Casimir bounds for Mn₁₂ as a 12-site fragment of the honeycomb lattice

Sites 1, 4, 6, 7, 9, 11 are Mn³⁺ (s = 2); sites 2, 12 are Mn⁴⁺ (s = 3/2); sites 3, 5, 8, 10 are Mn²⁺ (s = 5/2). H = Σ J Sᵢ·Sⱼ over 11 bonds (model values, cm⁻¹):
J = 10 on 1–3, 3–6, 6–7, 6–8, 8–11
J = −4 on 2–5, 4–7, 7–9, 10–12
J = 2 on 4–5, 9–10
Bound E₀, the lowest of its 3.2×10⁸ energies, by splitting H into solvable pieces.

Bounds are rounded outwards (lower ones down, upper ones up). Gaps, the slack and its shares come from the printed numbers.

If H is a sum of pieces, E₀ is at least the sum of their lowest eigenvalues. S(A) sums the spins on the sites A, so S(A)² = Σ s(s+1) + 2Σ Sᵢ·Sⱼ. Two such spins of sizes a and b, coupled to c (written a ⊗ b → c), have S(A)·S(B) = [c(c+1) − a(a+1) − b(b+1)]/2. Images are under the 4 symmetries generated by (1 11)(3 8) and (2 12)(4 9)(5 10).

Minimizing each bond, E₀ ≥ −4×10×2×(5/2 + 1) − 2×4×(3/2)×(5/2) − 2×2×2×(5/2 + 1) − 2×4×2×2 − 10×2×(2 + 1) = −430. That would need S₆·S(3,7,8) = −2×7 − 6 = −20, below its minimum −16.

A star is a site with some of its neighbours. A linear program shares the couplings among stars:
  10 S₆·S(3,7,8) ≥ −10×2×(7 + 1) = −160
  10 S₁·S₃ ≥ −10×2×(5/2 + 1) = −70; likewise S₈·S₁₁
  −4 S₂·S₅ ≥ −4×(3/2)×(5/2) = −15; likewise S₁₀·S₁₂
  2 S₄·S₅ ≥ −2×2×(5/2 + 1) = −14; likewise S₉·S₁₀
  −4 S₄·S₇ ≥ −4×2×2 = −16; likewise S₇·S₉
So E₀ ≥ −160 − 2×70 − 2×15 − 2×14 − 2×16 = −390.

Any state's mean energy bounds E₀ from above. A collinear state with 3, 4, 7, 8, 9 down satisfies every bond and gives −4×50 − 40 − 2×16 − 2×15 − 2×10 = −322. In a coupled state Sᵢ acts as gᵢS(A) (projection theorem), with g = 1 at first. Joining A to B adds the energy K times the product S(A)·S(B), where K = Σ J gᵢgⱼ over the bonds between them:
  Align S(2,5,10,12) to 8: g = 3/16 for s = 3/2 and 5/16 for s = 5/2, inner bonds −2×4×3.75 = −30.
  Align S(4,9) to 4: g = 1/2.
  S(2,5,10,12) with S(4,9), 8 ⊗ 4 → 4: product (20 − 72 − 20)/2 = −36, K = 2×2×(5/16)×(1/2) = 0.625, energy −22.5; g scales by (72 − 36)/20 = 9/5 and −4/5.
  S(2,4,5,9,10,12) with S₆, 4 ⊗ 2 → 6: product (42 − 20 − 6)/2 = 8, K = 0, energy 0; g scales by (20 + 8)/42 = 2/3 and 1/3.
  S(2,4,5,6,9,10,12) with S₇, 6 ⊗ 2 → 4: product (20 − 42 − 6)/2 = −14, K = −2×4×(−4/15) + 10×(1/3) = 82/15, energy −1148/15; g scales by (42 − 14)/20 = 7/5 and −2/5.
  S(2,4,5,6,7,9,10,12) with S₁₁, 4 ⊗ 2 → 6: product (42 − 20 − 6)/2 = 8, K = 0, energy 0; g scales by (20 + 8)/42 = 2/3 and 1/3.
  S(2,4,5,6,7,9,10,11,12) with S₈, 6 ⊗ 5/2 → 7/2: product (15.75 − 42 − 8.75)/2 = −17.5, K = 10×(14/45) + 10×(1/3) = 58/9, energy −1015/9; g scales by (42 − 17.5)/15.75 = 14/9 and −5/9.
  S₁ with S(2,4…12), 2 ⊗ 7/2 → 11/2: product (35.75 − 6 − 15.75)/2 = 7, K = 0, energy 0; g scales by (6 + 7)/35.75 = 4/11 and 7/11.
  S(1,2,4…12) with S₃, 11/2 ⊗ 5/2 → 3: product (12 − 35.75 − 8.75)/2 = −16.25, K = 10×(4/11) + 10×(1372/4455) = 544/81, energy −8840/81.
So E₀ ≤ −30 − 22.5 − 1148/15 − 1015/9 − 8840/81 < −350.94, with S = 3.

method | certified E₀ | relative gap to −368.01
11 bonds | ≥ −430.00 | 17%
+ 14 stars | ≥ −390.00 | 6.0%
+ mixtures of S(A)², S(B)², S(A)·S(B) on pairs, ≤ 6 connected sites, stars or bicliques (0.4 s) | ≥ −390.00 | 6.0%
SDP, ⟨O†O⟩ ≥ 0 for O linear in the spins (30 moments, <0.1 s) | ≥ −472.64 | 28%
SDP, O quadratic (765 moments, 0.9 s) | ≥ −369.15 | 0.31%
collinear | ≤ −322.00 | 13%
coupled | ≤ −350.94 | 4.6%
matrix-product state (80 multiplets kept, S = 3, 2 s) | ≤ −368.01 | 0

Uncertified ⟨Sᵢ·Sⱼ⟩, averaged over images, in the matrix-product state (coupled state in brackets): −6.54 (−5.87) on 1–3, 3.72 (3.75) on 2–5, −5.41 (−5.22) on 3–6, −6.12 (−5.63) on 4–5, 3.71 (3.73) on 4–7, −4.51 (−4.67) on 6–7. The last split's slack, −368.01 + 390 = 21.99, divides among its pieces by how far their means in that state (from unrounded correlations) exceed their minima:
piece | mean | minimum | share with images
10 S₁·S₃ | −65.37 | −70 | 42%
10 S₆·S(3,7,8) | −153.4 | −160 | 30%
2 S₄·S₅ | −12.23 | −14 | 16%
−4 S₄·S₇ | −14.86 | −16 | 10%
−4 S₂·S₅ | −14.87 | −15 | 1%
Rounding makes the shares total 99%.